Sharing the field among bonds: the XYZ model in a field on a graph of six sites and six bonds

Each site has a spin ½ with Pauli matrices X, Y, Z, and a string is a product of these. Enclose the lowest eigenvalue E₀ of
  (a) H = −7X₁X₂ + Y₁Y₂ + 2Z₁Z₂ − 7X₂X₃ + Y₂Y₃ + 2Z₂Z₃ − 7X₂X₄ + Y₂Y₄ + 2Z₂Z₄ − 18X₄X₅ − 2Y₄Y₅ − 18X₄X₆ − 2Y₄Y₆ − 9X₅X₆ − Y₅Y₆ − 3Z₁ − 9Z₂ − 3Z₃ − 15Z₄ − 9Z₅ − 9Z₆
  (b) H = −5X₁X₂ − Y₁Y₂ − Z₁Z₂ − 5X₂X₃ − Y₂Y₃ − Z₂Z₃ − 2X₂X₄ − 2Y₂Y₄ − Z₂Z₄ − 2X₄X₅ − 2Y₄Y₅ − Z₄Z₅ − 5X₄X₆ − Y₄Y₆ + 2Z₄Z₆ − 5X₅X₆ − Y₅Y₆ + 2Z₅Z₆ − 6Z₁ − Z₂ − 6Z₃ − 2Z₄ − 6Z₅ − 6Z₆
  (c) H = −3X₁X₂ − Y₁Y₂ − 3X₂X₃ − Y₂Y₃ − 2X₂X₄ + 2Z₂Z₄ − 5X₄X₅ − Y₄Y₅ + 2Z₄Z₅ − 5X₄X₆ − Y₄Y₆ + 2Z₄Z₆ − 3X₅X₆ − 8Z₁ − 2Z₂ − 8Z₃ − 2Z₄ − 6Z₅ − 6Z₆

Bounds are rounded outwards (lower ones down, upper ones up). Percentages come from the rounded numbers as printed.

(a) Giving each term its own lowest eigenvalue, E₀ ≥ −128. On one bond, ZZ = q = ±1 is conserved, so YY = −qXX and the second Z is q times the first. That leaves two anticommuting strings, so xXX + yYY + zZZ with fields −b and −b′ has the lowest level qz − √((x − qy)² + (b + qb′)²), listed below for q = 1 and then −1. Each site's field may be divided among its bonds so as to raise the total. Split H into the left sides of
  −7X₁X₂ + Y₁Y₂ + 2Z₁Z₂ − 3Z₁ − 3Z₂ ≥ min(2 − √(8² + 6²), −2 − √(6² + 0²)) = −8
  −7X₂X₃ + Y₂Y₃ + 2Z₂Z₃ − 3Z₂ − 3Z₃ ≥ −8
  −7X₂X₄ + Y₂Y₄ + 2Z₂Z₄ − 3Z₂ − 3Z₄ ≥ −8
  −18X₄X₅ − 2Y₄Y₅ − 6Z₄ − 6Z₅ ≥ min(−√(16² + 12²), −√(20² + 0²)) = −20
  −18X₄X₆ − 2Y₄Y₆ − 6Z₄ − 6Z₆ ≥ −20
  −9X₅X₆ − Y₅Y₆ − 3Z₅ − 3Z₆ ≥ min(−√(8² + 6²), −√(10² + 0²)) = −10
So E₀ ≥ −74.

Both values of q tie on every bond, as these fields are tuned to make a product state exact. With ⟨Z⟩ = 1/3 and ⟨X⟩ = 2√2/3 on every site, ⟨H⟩ = −66·(8/9) + 6·(1/9) − 48·(1/3) = −74. The bounds meet, so E₀ = −74.

(b) Term by term, E₀ ≥ −67. Split H into the left sides of
  −5X₁X₂ − Y₁Y₂ − Z₁Z₂ − 6Z₁ + (1/2)Z₂ ≥ min(−1 − √(4² + (11/2)²), 1 − √(6² + (13/2)²)) = 1 − √313/2
  −5X₂X₃ − Y₂Y₃ − Z₂Z₃ − 6Z₃ ≥ min(−1 − √(4² + 6²), 1 − √(6² + 6²)) = −1 − 2√13
  −2X₂X₄ − 2Y₂Y₄ − Z₂Z₄ − (3/2)Z₂ − (1/2)Z₄ ≥ min(−1 − √(0² + 2²), 1 − √(4² + 1²)) = 1 − √17
  −2X₄X₅ − 2Y₄Y₅ − Z₄Z₅ − (1/2)Z₄ − (3/2)Z₅ ≥ 1 − √17
  −5X₄X₆ − Y₄Y₆ + 2Z₄Z₆ − Z₄ − (3/2)Z₆ ≥ min(2 − √(4² + (5/2)²), −2 − √(6² + (1/2)²)) = −2 − √145/2
  −5X₅X₆ − Y₅Y₆ + 2Z₅Z₆ − (9/2)Z₅ − (9/2)Z₆ ≥ min(2 − √(4² + 9²), −2 − √(6² + 0²)) = −8
So E₀ ≥ −8 − 2√13 − 2√17 − √145/2 − √313/2 ≥ −38.3241.

For an upper bound, take these blocks side by side (unnormalized, with Z = 1 on ↑):
  7|↑↑↑⟩ + |↑↑↓⟩ + 2|↑↓↑⟩ + 2|↑↓↓⟩ + |↓↑↑⟩ + |↓↑↓⟩ + 2|↓↓↑⟩ on sites 1, 2 and 3, with ⟨Z₁⟩ = ⟨Z₃⟩ = 13/16, ⟨X₂⟩ = ⟨X₁X₂⟩ = ⟨X₂X₃⟩ = 9/16, ⟨Y₂⟩ = 0, ⟨Z₂⟩ = 5/8, ⟨Y₁Y₂⟩ = ⟨Y₂Y₃⟩ = −5/16, ⟨Z₁Z₂⟩ = ⟨Z₂Z₃⟩ = 11/16
  2|↑↑↑⟩ + 6|↑↑↓⟩ + 4|↑↓↑⟩ + |↑↓↓⟩ + 6|↓↑↑⟩ + |↓↑↓⟩ + |↓↓↑⟩ + |↓↓↓⟩ on sites 4, 5 and 6, with ⟨X₄⟩ = 23/48, ⟨Y₄⟩ = 0, ⟨Z₄⟩ = ⟨Z₆⟩ = 3/16, ⟨Z₅⟩ = 29/48, ⟨X₄X₅⟩ = ⟨X₅X₆⟩ = 11/16, ⟨X₄X₆⟩ = 43/48, ⟨Y₄Y₅⟩ = ⟨Y₅Y₆⟩ = 17/48, ⟨Y₄Y₆⟩ = 31/48, ⟨Z₄Z₅⟩ = ⟨Z₅Z₆⟩ = −1/8, ⟨Z₄Z₆⟩ = −13/24
A term's mean is the product of its parts' means in the blocks. This gives ⟨H⟩ = −5·(9/16) + 5/16 − 11/16 − 5·(9/16) + 5/16 − 11/16 − 2·(9/16)·(23/48) − (5/8)·(3/16) − 2·(11/16) − 2·(17/48) + 1/8 − 5·(43/48) − 31/48 + 2·(−13/24) − 5·(11/16) − 17/48 + 2·(−1/8) − 6·(13/16) − 5/8 − 6·(13/16) − 2·(3/16) − 6·(29/48) − 6·(3/16) = −3335/96 ≤ −34.7395.

Hence −38.3241 ≤ E₀ ≤ −34.7395, a gap of 10% of the trial energy's depth below the spectrum's mean (at 0). Numerically (uncertified) E₀ ≈ −35.4826, so the lower bound has 79% of the slack.

(c) Term by term, E₀ ≥ −63. Split H into the left sides of
  −3X₁X₂ − Y₁Y₂ − 8Z₁ − (1/2)Z₂ ≥ min(−√(2² + (17/2)²), −√(4² + (15/2)²)) = −√305/2
  −3X₂X₃ − Y₂Y₃ − (1/2)Z₂ − 8Z₃ ≥ −√305/2
  −2X₂X₄ + 2Z₂Z₄ − Z₂ + (1/2)Z₄ ≥ min(2 − √(2² + (1/2)²), −2 − √(2² + (3/2)²)) = −9/2
  −5X₄X₅ − Y₄Y₅ + 2Z₄Z₅ − 2Z₄ − (11/2)Z₅ ≥ min(2 − √(4² + (15/2)²), −2 − √(6² + (7/2)²)) = −2 − √193/2
  −5X₄X₆ − Y₄Y₆ + 2Z₄Z₆ − (1/2)Z₄ − (9/2)Z₆ ≥ min(2 − √(4² + 5²), −2 − √(6² + 4²)) = −2 − 2√13
  −3X₅X₆ − (1/2)Z₅ − (3/2)Z₆ ≥ min(−√(3² + 2²), −√(3² + 1²)) = −√13
So E₀ ≥ −17/2 − 3√13 − √193/2 − √305 ≥ −43.7272.

For an upper bound, take these blocks side by side:
  7|↑↑↑⟩ + |↑↓↓⟩ + |↓↓↑⟩ on sites 1, 2 and 3, with ⟨Z₁⟩ = ⟨Z₃⟩ = 49/51, ⟨X₂⟩ = 0, ⟨Z₂⟩ = 47/51, ⟨X₁X₂⟩ = ⟨X₂X₃⟩ = 14/51, ⟨Y₁Y₂⟩ = ⟨Y₂Y₃⟩ = −14/51
  2|↑↑↓⟩ + 2|↑↓↑⟩ + 5|↓↑↑⟩ + |↓↓↓⟩ on sites 4, 5 and 6, with ⟨X₄⟩ = 0, ⟨Z₄⟩ = −9/17, ⟨Z₅⟩ = ⟨Z₆⟩ = ⟨X₄X₅⟩ = ⟨X₄X₆⟩ = 12/17, ⟨Y₄Y₅⟩ = ⟨Y₄Y₆⟩ = 8/17, ⟨Z₄Z₅⟩ = ⟨Z₄Z₆⟩ = −12/17, ⟨X₅X₆⟩ = 9/17
This gives ⟨H⟩ = −3·(14/51) + 14/51 − 3·(14/51) + 14/51 + 2·(47/51)·(−9/17) − 5·(12/17) − 8/17 + 2·(−12/17) − 5·(12/17) − 8/17 + 2·(−12/17) − 3·(9/17) − 8·(49/51) − 2·(47/51) − 8·(49/51) − 2·(−9/17) − 6·(12/17) − 6·(12/17) ≤ −39.1130.

Hence −43.7272 ≤ E₀ ≤ −39.1130, a gap of 12% of the trial energy's depth below the spectrum's mean (at 0). Numerically E₀ ≈ −39.7943, so the lower bound has 85% of the slack.